Rotational levels of ¹³²Xe³⁵Cl⁺ up to J = 80

For the ¹Σ⁺ state of ¹³²Xe³⁵Cl⁺, let ρ = r/(2.316 Å) > 0 be the scaled bond length and z = 1 − 1/ρ. At rotational quantum number J, in cm⁻¹,

H_J = 0.1137(−d²/dρ² + J(J + 1)/ρ²) + V, V = 308200z² − 551000z³ − 307000z⁴ − 1507000z⁵ + 31000000z⁶.

The constant B = 0.1137 belongs to the reduced mass 27.641 u. V was fitted to CCSD(T)/def2-TZVPP energies from 2.12 to 2.63 Å (rms error 2 cm⁻¹ about its unrounded minimum) and made to keep a single well outside that range; the rounded numbers define H_J.

Bound the lowest eigenvalue E(J) for J ≤ 80, and the rotational constant B₀ = 0.1137⟨1/ρ²⟩ of the J = 0 state. All claims are about this model, not about experiment.

Bounds, including the coefficients of linear ones, the range of B₀'s percentage change and any figure marked "at least", are rounded outwards (lower ones down, upper ones up). Gaps and percentages come from the printed numbers.

By Sturm's theorem V ≥ 223250(z − 0.00033)² − 0.09 for all z < 1. The right side is Kratzer's potential, 223250/ρ² − 446352.7/ρ + 223102.6. Its 1/ρ² term joins the centrifugal one, leaving a Coulomb problem at any J. With g = 223250/0.1137 = 1963500.44 and n = ½ + √(g + (J + ½)²),

E(J) ≥ 223250·0.99967²·(1 − g/n²) − 0.09.

At J = 0, n = 1401.749689 and E ≥ 159.0; at J = 80, n = 1404.060006 and E ≥ 892.1. The curve 222000z², also under V and with its own g = 1952506.60, gives a lower bound β on the next level when n is raised by 1.

Trial functions ρ^p exp(−bρ) have rational moments. For J = 0 take p = 1642.35 and b = 1640, so that (3284.7 − k)⟨zᵏ⁺¹⟩ = (4.7 − 2k)⟨zᵏ⟩ + k⟨zᵏ⁻¹⟩ and ⟨z⟩ = 0.00143, ⟨z²⟩ = 0.00030571, ⟨z³⟩ = 9.37×10⁻⁷, ⟨z⁴⟩ = 2.79×10⁻⁷, ⟨z⁵⟩ = 8.62×10⁻¹⁰ and ⟨z⁶⟩ = 4.24×10⁻¹⁰. The kinetic energy is 0.1137·1640²/3283.7 = 93.129 and ⟨V⟩ = 94.220 − 0.516 − 0.086 − 0.001 + 0.013. The sum ε, rounded up below, is an upper bound, and with the variance σ² Temple's lower bound is ε − σ²/(β − ε).

J | Kratzer's bound | p | b | ε | σ² | β | Temple's bound
0 | 159.0 | 1642.35 | 1640 | 186.76 | 52.4 | 475.8 | 186.57
20 | 206.7 | 1642.6 | 1640 | 234.39 | 52.2 | 523.4 | 234.20
40 | 345.0 | 1640.34 | 1637 | 372.64 | 52.4 | 661.6 | 372.45
60 | 573.7 | 1637.6 | 1633 | 601.28 | 52.5 | 889.9 | 601.09
80 | 892.1 | 1636.3 | 1630 | 919.89 | 52.3 | 1207.8 | 919.69

At J = 80 the gap between the bounds, relative to the rotational energy 733.1, is 3.8% with Kratzer's curve (200 ms) and 0.027% with Temple's (70 ms, given β). Mixing in the powers ρ^(p−2) to ρ^(p+2) gives [919.83345, 919.83359], or 1.9×10⁻⁵% (3 ms, given β, p and b), and with ρ^(p−4) to ρ^(p+4) the gap is 1.4×10⁻⁷% (6 ms). Those nine functions give 186.712370 ≤ E(0) ≤ 186.712371, 234.336954 ≤ E(20) ≤ 234.336955, 372.590673 ≤ E(40) ≤ 372.590675, 601.226323 ≤ E(60) ≤ 601.226324 and 919.833564 ≤ E(80) ≤ 919.833565.

H_J is linear in λ = J(J + 1), so E is a minimum of linear functions and concave in λ. It lies above the chord from λ = 0 to 6480, and below the line given by the J = 0 trial function, whose ⟨1/ρ²⟩ is 3280²/(3284.7·3283.7). For all 81 values of J at once,

186.712 + 0.113135λ ≤ E(J) ≤ 186.76 + 0.11341λ.

At J = 40 (λ = 1640) this reads 372.2534 ≤ E ≤ 372.7524. The chord loses 0.34 there, against 28 for Kratzer's curve.

B₀ is the slope at λ = 0, so it lies between the slopes of the chords on either side. The operator is just as well defined for the unphysical λ = ±¼. Thirteen functions give E ≥ 186.6840184475 at λ = −¼, E ≤ 186.7123708413 at 0 and E ≥ 186.7407232297 at ¼, so 0.113409553 ≤ B₀ ≤ 0.113409576. Zero-point motion thus changes the rotational constant of ¹³²Xe³⁵Cl⁺ by −0.2555% to −0.2554%. Dunham's first-order estimate, with ω = 2√(0.1137·308200) and a₁ = −551000/308200 − 2, is B + 3B²(1 + a₁)/ω = 0.11341121, too high by at least 1.6×10⁻⁶.

Concavity also makes the rigid rotor E(0) + B₀λ an upper bound. Its certified excess, beside the usual centrifugal estimate (0.1137²/308200)λ², is:

J | excess | estimate
20 | [0.007427, 0.007439] | 0.0073992
40 | [0.113361, 0.113403] | 0.112817
60 | [0.565009, 0.565097] | 0.56189
80 | [1.77270, 1.77286] | 1.7613

At J = 80 the estimate is too low by at least 0.011.

Gaps and ratios use the printed bounds unless stated. Intermediate decimals and uncertified values are each rounded from full precision.